Anticommuting sets for the Majorana–Hubbard model on a ring of eight sites

The γᵢ are Hermitian, with γᵢγⱼ + γⱼγᵢ = 2δᵢⱼ, and act on 16 states, of both fermion parities. A string is a Hermitian product such as iγ₁γ₂, and squares to 1. Enclose the lowest eigenvalue E₀ of
  (a) H = iγ₁γ₂ + iγ₁γ₈ + iγ₂γ₃ + iγ₃γ₄ + iγ₄γ₅ + iγ₅γ₆ + iγ₆γ₇ + iγ₇γ₈ + 3γ₄γ₅γ₆γ₇
  (b) H = 3iγ₁γ₂ + 3iγ₁γ₈ + 3iγ₂γ₃ + 3iγ₃γ₄ + 3iγ₄γ₅ + 3iγ₅γ₆ + 3iγ₆γ₇ + 3iγ₇γ₈ + γ₁γ₆γ₇γ₈ + γ₂γ₃γ₄γ₅

Bounds are rounded outwards (lower ones down, upper ones up). Percentages come from the rounded numbers as printed.

(a) Giving each term its own lowest eigenvalue, E₀ ≥ −11. These terms anticommute:
  iγ₁γ₂ with iγ₁γ₈, iγ₂γ₃
  iγ₁γ₈ with iγ₇γ₈
  iγ₂γ₃ with iγ₃γ₄
  iγ₃γ₄ with iγ₄γ₅, γ₄γ₅γ₆γ₇
  iγ₄γ₅ with iγ₅γ₆
  iγ₅γ₆ with iγ₆γ₇
  iγ₆γ₇ with iγ₇γ₈
  iγ₇γ₈ with γ₄γ₅γ₆γ₇
A sum Σ aP of mutually anticommuting strings squares to Σ a², so it is at least −√(Σ a²). Splitting the terms into such groups,
  iγ₁γ₂ + iγ₂γ₃ ≥ −√(1 + 1) = −√2
  iγ₃γ₄ + iγ₄γ₅ ≥ −√(1 + 1) = −√2
  iγ₅γ₆ + iγ₆γ₇ ≥ −√(1 + 1) = −√2
  3γ₄γ₅γ₆γ₇ + iγ₇γ₈ ≥ −√(9 + 1) = −√10
  iγ₁γ₈ ≥ −1
and E₀ ≥ −1 − 3√2 − √10 ≥ −8.4050.

Putting a = ⟨P⟩ gives Σ⟨P⟩² ≤ 1 on any such set. These inequalities can be added with weights, even where the sets overlap. The weighted sets
  4 × {iγ₁γ₂, iγ₂γ₃}
  4 × {iγ₄γ₅, iγ₅γ₆}
  3 × {iγ₅γ₆, iγ₆γ₇}
  7 × {iγ₃γ₄, γ₄γ₅γ₆γ₇}
  3 × {iγ₁γ₂, iγ₁γ₈}
  1 × {iγ₆γ₇, iγ₇γ₈}
  1 × {iγ₁γ₈, iγ₇γ₈}
  5 × {iγ₇γ₈, γ₄γ₅γ₆γ₇}
add up to 7⟨iγ₁γ₂⟩² + 4⟨iγ₁γ₈⟩² + 4⟨iγ₂γ₃⟩² + 7⟨iγ₃γ₄⟩² + 4⟨iγ₄γ₅⟩² + 7⟨iγ₅γ₆⟩² + 4⟨iγ₆γ₇⟩² + 7⟨iγ₇γ₈⟩² + 12⟨γ₄γ₅γ₆γ₇⟩² ≤ 28. By Cauchy–Schwarz, with each squared coupling divided by its coefficient in that sum,
  ⟨H⟩² ≤ 28·(1/7 + 1/4 + 1/4 + 1/7 + 1/4 + 1/7 + 1/4 + 1/7 + 9/12) = 65,
so E₀ ≥ −√65 ≥ −8.0623.

For an upper bound, start from the state with iγ₂γ₃ = iγ₄γ₅ = iγ₆γ₇ = iγ₁γ₈ = −1. With c = cos θ and s = sin θ, U = exp(iθG/2) has U†PU = cP + i·sPG if P anticommutes with G. Apply U in turn for
  G = iγ₁γ₃, c₁ = 15/17, s₁ = 8/17
  G = iγ₅γ₇, c₂ = 15/17, s₂ = 8/17
  G = γ₄γ₅γ₆γ₈, c₃ = 24/25, s₃ = −7/25
  G = γ₃γ₅γ₆γ₇, c₄ = 40/41, s₄ = 9/41
Only products of the fixed strings have nonzero means in the starting state, so ⟨iγ₁γ₂⟩ = −s₁ = −8/17, ⟨iγ₁γ₈⟩ = −c₁c₃ = −72/85, ⟨iγ₂γ₃⟩ = −c₁c₄ = −600/697, ⟨iγ₃γ₄⟩ = s₁s₂s₃c₄ − c₃s₄ = −80344/296225, ⟨iγ₄γ₅⟩ = −c₂c₄ = −600/697, ⟨iγ₅γ₆⟩ = −s₂ = −8/17, ⟨iγ₆γ₇⟩ = −c₂c₃ = −72/85, ⟨iγ₇γ₈⟩ = s₃c₄ − s₁s₂c₃s₄ = −94744/296225, ⟨γ₄γ₅γ₆γ₇⟩ = −c₃c₄ − s₁s₂s₃s₄ = −273408/296225. This gives ⟨H⟩ = −8/17 − 72/85 − 600/697 − 80344/296225 − 600/697 − 8/17 − 72/85 − 94744/296225 + 3·(−273408/296225) ≤ −7.7169.

Hence −8.0623 ≤ E₀ ≤ −7.7169, a gap of 4.5% of the trial energy's depth below the spectrum's mean (at 0). Numerically (uncertified) E₀ ≈ −7.7436, so the lower bound has 92% of the slack. In the numerical ground state the sets have Σ⟨P⟩² ≈ 0.97, 0.97, 0.97, 0.96, 0.97, 0.79, 0.79, 0.96. Equality in the bound would need, among other things, ⟨iγ₃γ₄⟩ ≈ −0.50, ⟨iγ₇γ₈⟩ ≈ −0.50 and ⟨iγ₁γ₈⟩ ≈ −0.87, where that state has −0.27, −0.27 and −0.84.

(b) Term by term, E₀ ≥ −26. These terms anticommute:
  iγ₁γ₂ with iγ₁γ₈, iγ₂γ₃, γ₁γ₆γ₇γ₈, γ₂γ₃γ₄γ₅
  iγ₁γ₈ with iγ₇γ₈
  iγ₂γ₃ with iγ₃γ₄
  iγ₃γ₄ with iγ₄γ₅
  iγ₄γ₅ with iγ₅γ₆
  iγ₅γ₆ with iγ₆γ₇, γ₁γ₆γ₇γ₈, γ₂γ₃γ₄γ₅
  iγ₆γ₇ with iγ₇γ₈
Grouping the terms,
  3iγ₁γ₂ + 3iγ₂γ₃ ≥ −√(9 + 9) = −3√2
  3iγ₃γ₄ + 3iγ₄γ₅ ≥ −√(9 + 9) = −3√2
  3iγ₅γ₆ + 3iγ₆γ₇ ≥ −√(9 + 9) = −3√2
  3iγ₁γ₈ + 3iγ₇γ₈ ≥ −√(9 + 9) = −3√2
  γ₂γ₃γ₄γ₅ + γ₁γ₆γ₇γ₈ ≥ −2 (term by term)
and E₀ ≥ −2 − 12√2 ≥ −18.9706.

The weighted sets
  5 × {iγ₁γ₂, iγ₂γ₃}
  1 × {iγ₂γ₃, iγ₃γ₄}
  6 × {iγ₃γ₄, iγ₄γ₅}
  2 × {iγ₁γ₂, γ₂γ₃γ₄γ₅}
  5 × {iγ₅γ₆, iγ₆γ₇}
  1 × {iγ₆γ₇, iγ₇γ₈}
  6 × {iγ₁γ₈, iγ₇γ₈}
  2 × {iγ₅γ₆, γ₁γ₆γ₇γ₈}
add up to 7⟨iγ₁γ₂⟩² + 6⟨iγ₁γ₈⟩² + 6⟨iγ₂γ₃⟩² + 7⟨iγ₃γ₄⟩² + 6⟨iγ₄γ₅⟩² + 7⟨iγ₅γ₆⟩² + 6⟨iγ₆γ₇⟩² + 7⟨iγ₇γ₈⟩² + 2⟨γ₁γ₆γ₇γ₈⟩² + 2⟨γ₂γ₃γ₄γ₅⟩² ≤ 28. By Cauchy–Schwarz,
  ⟨H⟩² ≤ 28·(9/7 + 9/6 + 9/6 + 9/7 + 9/6 + 9/7 + 9/6 + 9/7 + 1/2 + 1/2) = 340,
so E₀ ≥ −2√85 ≥ −18.4391.

For an upper bound, start from the state with iγ₂γ₃ = iγ₄γ₅ = iγ₆γ₇ = iγ₁γ₈ = −1. Apply U in turn for
  G = iγ₂γ₄, c₁ = 15/17, s₁ = −8/17
  G = iγ₆γ₈, c₂ = 15/17, s₂ = −8/17
  G = γ₂γ₆γ₇γ₈, c₃ = 15/17, s₃ = −8/17
  G = γ₁γ₅γ₇γ₈, c₄ = 24/25, s₄ = 7/25
Then ⟨iγ₁γ₂⟩ = s₃c₄ − s₁s₂c₃s₄ = −62208/122825, ⟨iγ₁γ₈⟩ = −c₂c₃ = −225/289, ⟨iγ₂γ₃⟩ = −c₁c₃ = −225/289, ⟨iγ₃γ₄⟩ = s₁ = −8/17, ⟨iγ₄γ₅⟩ = −c₁c₄ = −72/85, ⟨iγ₅γ₆⟩ = s₁s₂s₃c₄ − c₃s₄ = −42633/122825, ⟨iγ₆γ₇⟩ = −c₂c₄ = −72/85, ⟨iγ₇γ₈⟩ = s₂ = −8/17, ⟨γ₁γ₆γ₇γ₈⟩ = ⟨γ₂γ₃γ₄γ₅⟩ = −c₃c₄ − s₁s₂s₃s₄ = −100456/122825. This gives ⟨H⟩ = 3·(−62208/122825) + 3·(−225/289) + 3·(−225/289) + 3·(−8/17) + 3·(−72/85) + 3·(−42633/122825) + 3·(−72/85) + 3·(−8/17) − 100456/122825 − 100456/122825 ≤ −16.7736.

Hence −18.4391 ≤ E₀ ≤ −16.7736, a gap of 9.9% of the trial energy's depth below the spectrum's mean (at 0). Numerically E₀ ≈ −17.0692, so the lower bound has 82% of the slack. In the ground state the sets have Σ⟨P⟩² ≈ 0.82, 0.90, 0.90, 0.86, 0.82, 0.90, 0.90, 0.86. Equality in the bound would need, among other things, ⟨iγ₁γ₂⟩ ≈ −0.65, ⟨iγ₅γ₆⟩ ≈ −0.65 and ⟨iγ₃γ₄⟩ ≈ −0.65, where that state has −0.52, −0.52 and −0.59.